A particle in a floor plan of 16 rectangles

· · A B · ·
· · C D E F
· G H I J ·
· K L M N ·
O P · · · ·

The columns are 3, 2, 1, 3, 2 and 1 wide, and the rows, from the top, 1, 2, 2, 1 and 1 high. Bound the lowest eigenvalue λ of the continuum −∇² in the lettered region, with ψ = 0 on its walls. How is the kinetic energy shared between the directions?

Bounds, including the ranges in percent, are rounded outwards (lower ones down, upper ones up). Gaps and those ranges come from the printed bounds.

Enlarging the region lowers λ, so the enclosing 12×7 box gives λ ≥ π²(1/144 + 1/49) ≥ 0.2699. Rounding it into a disc of the same area 47 also lowers it (Faber–Krahn), so λ ≥ 2.4048²π/47 ≥ 0.3865. Along a wall-to-wall chord of length ℓ, the kinetic energy is at least π²/ℓ² per unit probability. Summed over the axis-parallel chords through a point, 1/ℓ² is 1/64 + 1/36 = 25/576 in H, I, L and M; 1/49 + 1/36 = 85/1764 in C and D; 1/64 + 1/25 = 89/1600 in J and N; 1/49 + 1/25 = 74/1225 in E; 1/64 + 1/16 = 5/64 in G and K; 1/36 + 1/16 = 13/144 in A and B; and no less in F, O and P. So λ ≥ 25π²/576 ≥ 0.4283.

The inscribed 6×5 rectangle CDEHIJLMN gives λ ≤ 61π²/900 ≤ 0.6690. A better trial state mixes the normalized ground states of three rectangles, each extended by zero: u₁ on CDEHIJLMN (6×5, level 0.6690), u₂ on ABCDHILM (4×6, level 0.8911) and u₃ on GHIJKLMN (8×3, level 1.251). Where they overlap, (∫uᵢuⱼ, ∫∇uᵢ·∇uⱼ) is (0.770, 0.423) for u₁u₂; (0.652, 0.359) for u₁u₃; (0.509, 0.219) for u₂u₃. These are rounded to the safe side, and ψ = 10u₁ + 3u₂ + 2u₃ has ∫ψ² ≥ 191.388 and ∫|∇ψ|² ≤ 122.2919, so λ ≤ 0.6390.

Hersch's method gives each shared edge its own number p, and adds p∫ψ² over that edge to the energy on one side and −p∫ψ² on the other, which changes nothing in total. Each rectangle then separates into intervals with these Robin coefficients at their ends (∞ at walls), and λ is at least the lowest rectangle's level. The table gives each interval's two coefficients and its ground state, with rounded constants and coordinates measured within the rectangle, and adds up the exact levels, each rounded down.

rectangle | x ends: ground state | y ends: ground state | level ≥
A | (∞, −1.14): sinh(0.657x) | (−0.65, ∞): sin(0.990(1−y)) | −0.432 + 0.979 = 0.547
B | (1.14, ∞): sin(0.836(3−x)) | (−1.05, ∞): sinh(0.389(1−y)) | 0.699 − 0.152 = 0.547
C | (∞, −0.73): sin(0.876x) | (−0.49, 0.65): sinh(0.465(2−y) + 0.90) | 0.767 − 0.217 = 0.550
D | (0.73, 0.46): cos(0.544x − 0.93) | (−0.08, 1.05): sin(0.487(2−y) + 0.43) | 0.296 + 0.237 = 0.533
E | (−0.46, 1.57): sinh(0.312(2−x) + 0.20) | (0.01, ∞): sin(0.792(2−y)) | −0.098 + 0.626 = 0.528
F | (−1.57, ∞): sinh(1.38(1−x)) | (∞, ∞): sin(πy/2) | −1.918 + 2.467 = 0.549
G | (∞, −0.82): sinh(0.739x) | (0.58, ∞): sin(1.04(2−y)) | −0.546 + 1.081 = 0.535
H | (0.82, −0.43): sin(0.182x + 0.22) | (0.72, 0.49): cos(0.703y − 0.80) | 0.033 + 0.494 = 0.527
I | (0.43, 0.31): cos(0.453x − 0.76) | (0.88, 0.08): sin(0.569y + 0.57) | 0.205 + 0.323 = 0.528
J | (−0.31, ∞): sin(0.514(2−x)) | (0.9, −0.01): sin(0.516y + 0.52) | 0.264 + 0.265 = 0.529
K | (∞, −0.08): sin(0.731x) | (1.4, −0.58): sin(0.0793y + 0.057) | 0.534 + 0.006 = 0.540
L | (0.08, −0.3): cosh(0.513x + 0.16) | (∞, −0.72): sin(0.891y) | −0.263 + 0.794 = 0.531
M | (0.3, 0.32): cos(0.422x − 0.62) | (∞, −0.88): sin(0.593y) | 0.178 + 0.351 = 0.529
N | (−0.32, ∞): sin(0.501(2−x)) | (∞, −0.9): sin(0.542y) | 0.251 + 0.294 = 0.545
O | (∞, −3.05): sinh(3.05x) | (∞, ∞): sin(πy) | −9.303 + 9.869 = 0.566
P | (3.05, ∞): sin(1.36(2−x)) | (∞, −1.4): sinh(1.14y) | 1.852 − 1.301 = 0.551

Hence λ ≥ 0.527, set by H. Subdividing tightens this. Each row below uses the optimal p on its grid for the lower bound, and Rayleigh–Ritz with piecewise biquadratic functions for the upper one. Graded parts grow as 1:3:5:… from both ends.

parts per side | numbers p | functions | lower | upper | gap/upper | time
1 | 21 | 43 | 0.531 | 0.561 | 5.3% | 5 ms
2 equal | 106 | 213 | 0.540 | 0.557 | 3.1% | 20 ms
4 equal | 468 | 937 | 0.5473 | 0.5551 | 1.4% | 50 ms
8 equal | 1960 | 3921 | 0.5509 | 0.5545 | 0.65% | 0.2 s
8 graded | 1960 | 3921 | 0.5524 | 0.5542 | 0.32% | 0.2 s
16 graded | 8016 | 16033 | 0.55360 | 0.55409 | 0.088% | 1.1 s

The certificate's 0.527 closes 78% of the gap between the chords' 0.4283 and the upper bound 0.55409.

Let T be the ground state's kinetic energy along the x axis. Multiplying that term by t is the same as dividing lengths along the axis by √t, and the new level is at most 0.55409 + (t − 1)T.

t | lower | upper | hence
0.25 | 0.36371 | 0.36407 | T ≤ 0.254
0.64 | 0.46705 | 0.46768 | T ≤ 0.242
0.81 | 0.50852 | 0.50924 | T ≤ 0.240
1.21 | 0.60120 | 0.60214 | T ≥ 0.224
1.44 | 0.6521 | 0.6533 | T ≥ 0.222
4 | 1.1625 | 1.1646 | T ≥ 0.202

With 0.55360 ≤ λ ≤ 0.55409, T is 40% to 44% of λ along x (the best trial state has 41.9%).